Effective mass along ∇x from the ground state's density, in a tetragonal lattice with space group P4̄n2

In the infinite continuum, H = −∇² + (∇²√ρ)/√ρ has ground state √ρ, where

ρ = 1 + 0.2 C₁ + 0.15 C₂ − 0.9 C₃
C₁ = cos x cos z + cos y cos z
C₂ = cos x sin z − cos y sin z
C₃ = sin x sin y sin z

The coordinates are the phases of the reciprocal basis vectors, in which ∇² = ∂x² + ∂y² + 0.75∂z². For small k along ∇x the lowest band is φ|k|². Bound φ = m/m*, which is also a mean-field condensate's superfluid fraction at this density.

Bounds and percentage ranges are rounded outwards (lower limits down, upper ones up). Percentages come from the printed numbers.

For periodic u, the state √ρ exp(iκ(x + u)) has energy κ²J, where J = ⟨ρ|∇(x + u)|²⟩ is a mean over the cell. The best u is exact to order κ², so φ = min J. Subdividing the cell proves 0.07 ≤ ρ ≤ 1.93, so φ ≥ 0.07. By Cauchy–Schwarz, any conserved current also gives a lower bound. A uniform one gives φ ≥ 1/⟨1/ρ⟩ ≥ 0.80, and straight streamlines (Leggett) the mean of each line's harmonic mean, φ ≥ 0.86. At fixed x, ρ averages to 1, so no u(x) improves on φ ≤ 1.

Any u has a residual r = ∇·ρ∇(x + u), and correcting it would lower J by exactly ⟨r (−∇·ρ∇)⁻¹ r⟩. Replacing ρ there by its extremes puts the minimum between J − R/0.07 and J − R/1.93, where R = ⟨r (−∇²)⁻¹ r⟩. These 20 waves are needed, with −∇²f = tf:

wave | t | mean square
f₁ = sin x sin z | 1.75 | 1/4
f₂ = sin x cos z | 1.75 | 1/4
f₃ = cos x sin y sin z | 2.75 | 1/8
f₄ = sin y | 1 | 1/2
f₅ = sin x cos y | 2 | 1/4
f₆ = sin 2x | 4 | 1/2
f₇ = sin y sin 2z | 4 | 1/4
f₈ = sin y cos 2z | 4 | 1/4
f₉ = cos 2x sin y | 5 | 1/4
f₁₀ = cos x sin 2y | 5 | 1/4
f₁₁ = sin x cos y sin 2z | 5 | 1/8
f₁₂ = sin x cos y cos 2z | 5 | 1/8
f₁₃ = sin 2x sin 2z | 7 | 1/4
f₁₄ = sin 2x cos 2z | 7 | 1/4
f₁₅ = sin 2x cos 2y | 8 | 1/4
f₁₆ = cos 2x sin y sin 2z | 8 | 1/8
f₁₇ = cos 2x sin y cos 2z | 8 | 1/8
f₁₈ = cos x sin 2y sin 2z | 8 | 1/8
f₁₉ = cos x sin 2y cos 2z | 8 | 1/8
f₂₀ = sin 2x cos 2y cos 2z | 11 | 1/8

∇x·∇C₁ = −f₂, ∇x·∇C₂ = −f₁ and ∇x·∇C₃ = f₃. So u = 0 has r = −0.15 f₁ − 0.2 f₂ − 0.9 f₃ and R = 0.15²×(1/4)/1.75 + 0.2²×(1/4)/1.75 + 0.9²×(1/8)/2.75 ≈ 0.04575, giving 0.346 ≤ φ ≤ 0.977, which gains nothing from below. Next vary u in f₁, f₂ and f₃.

−∇·(C₁∇f₁) = (5/4) f₁₁ + (7/8) f₁₃
−∇·(C₂∇f₁) = −(1/2) f₅ + (1/2) f₆ + (5/4) f₁₂ − (7/8) f₁₄
−∇·(C₃∇f₁) = −(3/8) f₈ − (1/2) f₉ + (7/8) f₁₇
−∇·(C₁∇f₂) = (1/2) f₅ + (1/2) f₆ + (5/4) f₁₂ + (7/8) f₁₄
−∇·(C₂∇f₂) = −(5/4) f₁₁ + (7/8) f₁₃
−∇·(C₃∇f₂) = (3/8) f₇ − (7/8) f₁₆
−∇·(C₁∇f₃) = (5/8) f₇ + (9/8) f₁₆ + (9/8) f₁₈
−∇·(C₂∇f₃) = (1/4) f₄ − (5/8) f₈ + (3/4) f₉ − (3/4) f₁₀ − (9/8) f₁₇ + (9/8) f₁₉
−∇·(C₃∇f₃) = (1/4) f₆ − (7/16) f₁₄ − (1/2) f₁₅ + (11/16) f₂₀

With coefficients c₁, c₂ and c₃, J = 1 + 0.075 c₁ + 0.1 c₂ + 0.225 c₃ + 0.4375 c₁² + 0.4375 c₂² + 0.34375 c₃². Near its minimum, u = −0.09 f₁ − 0.11 f₂ − 0.33 f₃ has J ≈ 0.9543 and
r = 0.0075 f₁ − 0.0075 f₂ + 0.0075 f₃ + 0.012375 f₄ + 0.00425 f₅ − 0.0565 f₆ + 0.004125 f₇ − 0.0005625 f₈ + 0.077625 f₉ − 0.037125 f₁₀ + 0.001875 f₁₁ + 0.044375 f₁₂ + 0.0301875 f₁₃ + 0.137375 f₁₄ + 0.1485 f₁₅ + 0.160875 f₁₆ − 0.1265625 f₁₇ + 0.07425 f₁₈ + 0.0556875 f₁₉ − 0.2041875 f₂₀.
Then R ≈ 0.00358 (its largest parts being 19% from f₁₅, 19% from f₁₄ and 13% from f₂₀), so 0.903 ≤ φ ≤ 0.953. The best u has the symmetry of ∇x·∇ρ, and all such waves up to a cutoff give:

symmetrized waves in u | J ≤ | φ ≥ | φ ≤ | width/(1 − φ) | time
6 with t ≤ 2.75 | 0.955 | 0.904 | 0.953 | 97% | 1 ms
15 with t ≤ 5 | 0.954 | 0.913 | 0.952 | 77% | 1 ms
33 with t ≤ 9 | 0.951 | 0.937 | 0.951 | 28% | 2 ms
76 with t ≤ 16 | 0.9500 | 0.9464 | 0.9499 | 6.9% | 2 ms
168 with t ≤ 26.75 | 0.94963 | 0.94895 | 0.94961 | 1.3% | 4 ms
374 with t ≤ 45.75 | 0.94955 | 0.94943 | 0.94955 | 0.24% | 25 ms
496 with t ≤ 55 | 0.949540 | 0.949483 | 0.949538 | 0.11% | 69 ms

So 1.053143 ≤ m*/m ≤ 1.053205. Second order in ρ − 1 gives 1 − 0.04575, which is provably too high, by 9.3% to 9.5% of 1 − φ. Along ∇z, φ lies in [0.9552, 0.9553], so that direction is lighter.

Changing the modulation gives:

ρ | second order | certified φ
1 + 0.1 C₁ + 0.075 C₂ − 0.45 C₃ | 0.9886 | [0.9883, 0.9884]
1 + 0.15 C₂ − 0.9 C₃ | 0.9600 | [0.9559, 0.9561]
1 + 0.2 C₁ − 0.9 C₃ | 0.9575 | [0.9535, 0.9536]
1 + 0.2 C₁ + 0.15 C₂ | 0.9911 | [0.9909, 0.9910]